Ising chain, with J₁, J₂, K and h

An infinite chain has spins σ = ±1. The energy is the sum over i of w = J₁σᵢ₋₁σᵢ + J₂σᵢ₋₂σᵢ + Kσᵢ₋₄σᵢ₋₂σᵢ − hσᵢ. Bound the least energy per site, E₀, over all sequences, for (J₁, J₂, K, h) = (3, 2, −2, 5) and (−2, 1, 2, 4).

A sequence is a walk v → v′ on 16 states, the last four symbols, and w(x) is the cost of appending x. For any function u, u(v′) − u(v) telescopes, so E₀ ≥ min [w + u(v′) − u(v)] over all steps. Any cycle's mean cost is an upper bound, and the best u reaches the minimum mean cycle.

For (3, 2, −2, 5), no step is cheaper than appending + to −+−−, so E₀ ≥ −3 − 2 − 2 − 5 = −12.

v | w(+) | w(−)
++++ | −2 | 2
+++− | −8 | 8
++−+ | −2 | 2
++−− | −8 | 8
+−++ | −2 | 2
+−+− | −8 | 8
+−−+ | −2 | 2
+−−− | −8 | 8
−+++ | 2 | −2
−++− | −4 | 4
−+−+ | −6 | 6
−+−− | −12 | 12
−−++ | 2 | −2
−−+− | −4 | 4
−−−+ | −6 | 6
−−−− | −12 | 12

Write the state as abde. A linear program finds the best polynomial u of each degree.
Karp's algorithm finds the cycle (+++−+−), which gives E₀ ≤ −4. Gaps are relative to the full range of the energy per site, from the minimum to the maximum mean cycle, 16.
Degree 1, 4 coefficients: u = (4a + 4b + 4d + 7e)/2 gives E₀ ≥ −5, a gap of 6.3%.
Degree 2, 10 coefficients: u = (3a + 6b + 11d + 16e + 2ad + 3ae − 2bd − 7de)/4 gives E₀ ≥ −4. Then no excess Δ = w + u(v′) − u(v) + 4 is negative:

v | u | Δ(+) | Δ(−)
++++ | 8 | 2 | 0
+++− | 2 | 0 | 3
++−+ | 6 | 2 | 0
++−− | −7 | 5 | 8
+−++ | 6 | 0 | 1
+−+− | 0 | 0 | 6
+−−+ | 2 | 2 | 3
+−−− | −11 | 7 | 13
−+++ | 4 | 10 | 0
−++− | 1 | 5 | 0
−+−+ | 4 | 0 | 6
−+−− | −6 | 0 | 11
−−++ | 2 | 8 | 1
−−+− | −1 | 5 | 3
−−−+ | 0 | 0 | 9
−−−− | −10 | 2 | 16

Δ vanishes along +−+− → −+−+ → +−++ → −+++ → +++− → ++−+ → +−+−, which repeats (+++−+−), so E₀ = (J₂ + 3K − J₁ − h)/3 = −4. No other cycle ties. A cheapest fault, …(+++−+−) +++−+++−+− (+++−+−)…, pays 2 on ++−+ → +−++. Now vary h ≥ 0 alone. As E₀ is concave, certificates at the crossings and limits (not shown) prove the whole table.

a ground state | E₀ | range
(+−−) | (h − 11)/3 | 0 ≤ h ≤ 2
(+++−+−) | (−7 − h)/3 | 2 ≤ h ≤ 8
(+) | 3 − h | h ≥ 8

For (−2, 1, 2, 4), no step is cheaper than appending + to ++−+, so E₀ ≥ −2 − 1 − 2 − 4 = −9.

v | w(+) | w(−)
++++ | −3 | 3
+++− | 1 | −1
++−+ | −9 | 9
++−− | −5 | 5
+−++ | −3 | 3
+−+− | 1 | −1
+−−+ | −9 | 9
+−−− | −5 | 5
−+++ | −7 | 7
−++− | −3 | 3
−+−+ | −5 | 5
−+−− | −1 | 1
−−++ | −7 | 7
−−+− | −3 | 3
−−−+ | −5 | 5
−−−− | −1 | 1

Karp's algorithm finds the cycle (++++−−), which gives E₀ ≤ −13/3. Gaps are relative to the full range, 8.
Degree 1, 4 coefficients: u = (2a + 2b + 7d + e)/3 gives E₀ ≥ −17/3, a gap of 17%.
Degree 2, 10 coefficients: u = (4a + 4b + 8d + 8e + 3de)/3 gives E₀ ≥ −13/3. Then no excess Δ = w + u(v′) − u(v) + 13/3 is negative:

v | u | Δ(+) | Δ(−)
++++ | 9 | 4/3 | 0
+++− | 5/3 | 16/3 | 0
++−+ | 5/3 | 0 | 32/3
++−− | −5/3 | 0 | 20/3
+−++ | 19/3 | 4/3 | 0
+−+− | −1 | 16/3 | 0
+−−+ | −1 | 0 | 32/3
+−−− | −13/3 | 0 | 20/3
−+++ | 19/3 | 0 | 20/3
−++− | −1 | 4 | 20/3
−+−+ | −1 | 20/3 | 28/3
−+−− | −13/3 | 20/3 | 16/3
−−++ | 11/3 | 0 | 20/3
−−+− | −11/3 | 4 | 20/3
−−−+ | −11/3 | 20/3 | 28/3
−−−− | −7 | 20/3 | 16/3

Δ vanishes along ++−− → +−−+ → −−++ → −+++ → ++++ → +++− → ++−−, which repeats (++++−−), so E₀ = (J₁ − J₂ − 3K − h)/3 = −13/3. No other cycle ties. A cheapest fault, …(++++−−) +++++−− (++++−−)…, pays 4/3 on ++++ → ++++. Now vary h ≥ 0 alone.

a ground state | E₀ | range
(++++−−) | (−9 − h)/3 | 0 ≤ h ≤ 6
(+) | 1 − h | h ≥ 6